A lower bound from overlapping impurity models for the cation of quinazoline in the Hubbard model

The neutral parent is C₈H₆N₂, with the SMILES c1ccc2ncncc2c1. Its 10 heavy atoms, numbered in that order, have one π orbital each, and the 11 bonds are 1–2–…–10, 1–10 and 4–9. The Hamiltonian is H = −t Σ hᵢⱼ + Σ εᵢnᵢ + U Σ nᵢ↑nᵢ↓, where hᵢⱼ = Σσ (c†ᵢσ cⱼσ + h.c.) hops along a bond. Here t = 1 and U = 1, so energies are in units of t. The site energy εᵢ is −0.5 on nitrogens 5 and 7, and 0 elsewhere.

We bound E₀, the lowest energy of this finite lattice model with nine π electrons, by writing H as small impurity models plus free electrons.

Bounds are rounded outwards (lower ones down, upper ones up). Gaps and their percentages come from the printed numbers.

The Hückel levels are −2.399, −1.750, −1.436, −1.078, −0.732, 0.495, 0.917, 1.229, 1.507 and 2.247, so nine free electrons leave an open shell, with one in the orbital at −0.732. The best determinant found gives −12.042 and a Lanczos vector of spin 1/2 over 52,920 determinants gives E₀ ≤ −12.182. The difference, 0.140, serves as the correlation energy.

Let P be the spin-summed density matrix of free electrons at a temperature τ. For τ = 0.3, the best of seven tried for single atoms, the chemical potential is −0.53 and the occupations, each rounded from its full value, are over 1.99, 1.97, 1.91, 1.72, 1.32, 0.06, 0.02, 0.01 and under 0.01 (×2). In P, atom i is tied to just one other orbital, its bath fᵢ ∝ Σ Pᵢⱼcⱼ over j ≠ i. Since n↑n↓ = 0.5(n − 1)² + 0.5(n − 1), we take from H, for each atom, the two-orbital piece 0.5(nᵢ − 1)² − vΣσ(c†ᵢσfᵢσ + h.c.) + a(nᵢ − 1) + b(Σσ f†ᵢσfᵢσ − 1), with fᵢ normalized. What remains has no interaction, and the lowest energies of all the parts add up to a lower bound, although the fᵢ overlap. A piece's lowest energy is taken over all electron numbers. Below, fᵢ is row i of 100P, rounded and without its smallest entries; v, a and b are tuned; and the slack is the piece's mean in the trial state less its bound.

atom | fᵢ ∝ | v | a | b | energy ≥ | slack
1 | 61c₁₀ + 60c₂ − 16c₄ + 9c₃ − 8c₈ − 6c₅ + 6c₆ + 4c₉ | 0.43 | 0.5 | 0.37 | −0.6532 | 0.036
2 | 62c₃ + 60c₁ − 18c₉ − 10c₅ + 9c₁₀ − 8c₈ + 7c₇ + 6c₄ | 0.39 | 0.44 | 0.33 | −0.5731 | 0.028
3 | 62c₂ + 51c₄ − 19c₁₀ + 9c₁ − 9c₆ + 7c₅ − 4c₇ | 0.35 | 0.51 | 0.27 | −0.5134 | 0.040
4 | 56c₅ + 51c₃ + 48c₉ − 20c₇ − 16c₁ + 6c₂ + 6c₈ | 0.53 | 0.51 | 0.39 | −0.8433 | 0.023
5 | 63c₆ + 56c₄ − 23c₈ − 10c₂ + 7c₃ − 6c₁ − 3c₁₀ | 0.31 | 0.23 | 0.28 | −0.4194 | 0.043
6 | 63c₅ + 60c₇ − 19c₉ − 9c₃ + 6c₁ + 6c₈ − 6c₁₀ | 0.48 | 0.67 | 0.38 | −0.7674 | 0.024
7 | 64c₈ + 60c₆ − 20c₄ − 9c₁₀ + 7c₂ − 4c₃ | 0.38 | 0.26 | 0.37 | −0.5541 | 0.027
8 | 64c₇ + 53c₉ − 23c₅ + 13c₁₀ − 8c₁ − 8c₂ + 6c₄ + 6c₆ | 0.34 | 0.53 | 0.25 | −0.5011 | 0.031
9 | 54c₁₀ + 53c₈ + 48c₄ − 19c₆ − 18c₂ + 4c₁ | 0.77 | 0.46 | 0.38 | −1.3117 | 0.016
10 | 61c₁ + 54c₉ − 19c₃ + 13c₈ + 9c₂ − 9c₇ − 6c₆ − 3c₅ | 0.34 | 0.5 | 0.26 | −0.4941 | 0.039

The 10 pieces add up to at least −6.6308. H's one-body matrix less theirs has eigenvalues e = −2.237, −1.727, −1.344, −0.901, −0.895, −0.893, −0.888, −0.353, −0.105 and 0.453, and the remainder is Σ e(n − 1) over those orbitals, plus Σεᵢ + (U/2)(9 − 10) = −1.5. With 9 electrons Σ e(n − 1) is at least −4.423, so E₀ ≥ −1.5 − 4.423 − 6.6308 = −12.5538. The 10 pieces' slacks add up to 0.307, which is 83% of the 0.3718 between this and the upper bound.

With P unrounded, τ sets how far the baths reach. A piece can also be a bond with its baths (orthogonalized to it and each other), any one-body terms and tuned shares of U. Each bound is found and verified in about 0.4 s for atoms and 2.1 s for bonds, and gaps are shares of the correlation energy.

τ | neighbours' share of Σ Pᵢⱼ², i ≠ j | E₀ ≥ from 10 atoms | gap | E₀ ≥ from 11 bonds | gap
0.1 | 89% | −12.651 | 335% | −12.384 | 144%
0.2 | 90% | −12.579 | 284% | −12.387 | 146%
0.3 | 92% | −12.556 | 267% | −12.378 | 140%
0.5 | 95% | −12.587 | 289% | −12.378 | 140%
0.7 | 97% | −12.663 | 344% | −12.398 | 154%
1 | 99% | −12.747 | 404% | −12.424 | 173%
2 | 99.8% | −12.839 | 469% | −12.462 | 200%

At τ = 0.5, the 14 connected triples with their baths (up to six orbitals, 83 s) give E₀ ≥ −12.258, a gap of 54%. Without baths, the bounds and gaps are −14.027 (1318%) for atoms, −13.555 (981%) for bonds, −12.930 (534%) for triples and −12.563 (272%) for connected sets of four. At best, −12.258 ≤ E₀ ≤ −12.182. At other U, the best of those temperatures give:

U | best determinant | E₀ ≤ | τ | E₀ ≥ from atoms | gap | τ | E₀ ≥ from bonds | gap
0.5 | −13.0477 | −13.0825 | 0.3 | −13.2841 | 579% | 0.1 | −13.1642 | 235%
2 | −10.052 | −10.611 | 0.5 | −11.444 | 149% | 0.5 | −11.039 | 77%
4 | −6.811 | −8.333 | 1 | −9.992 | 109% | 1 | −9.180 | 56%
8 | −4.676 | −6.126 | 2 | −8.705 | 178% | 1 | −7.441 | 91%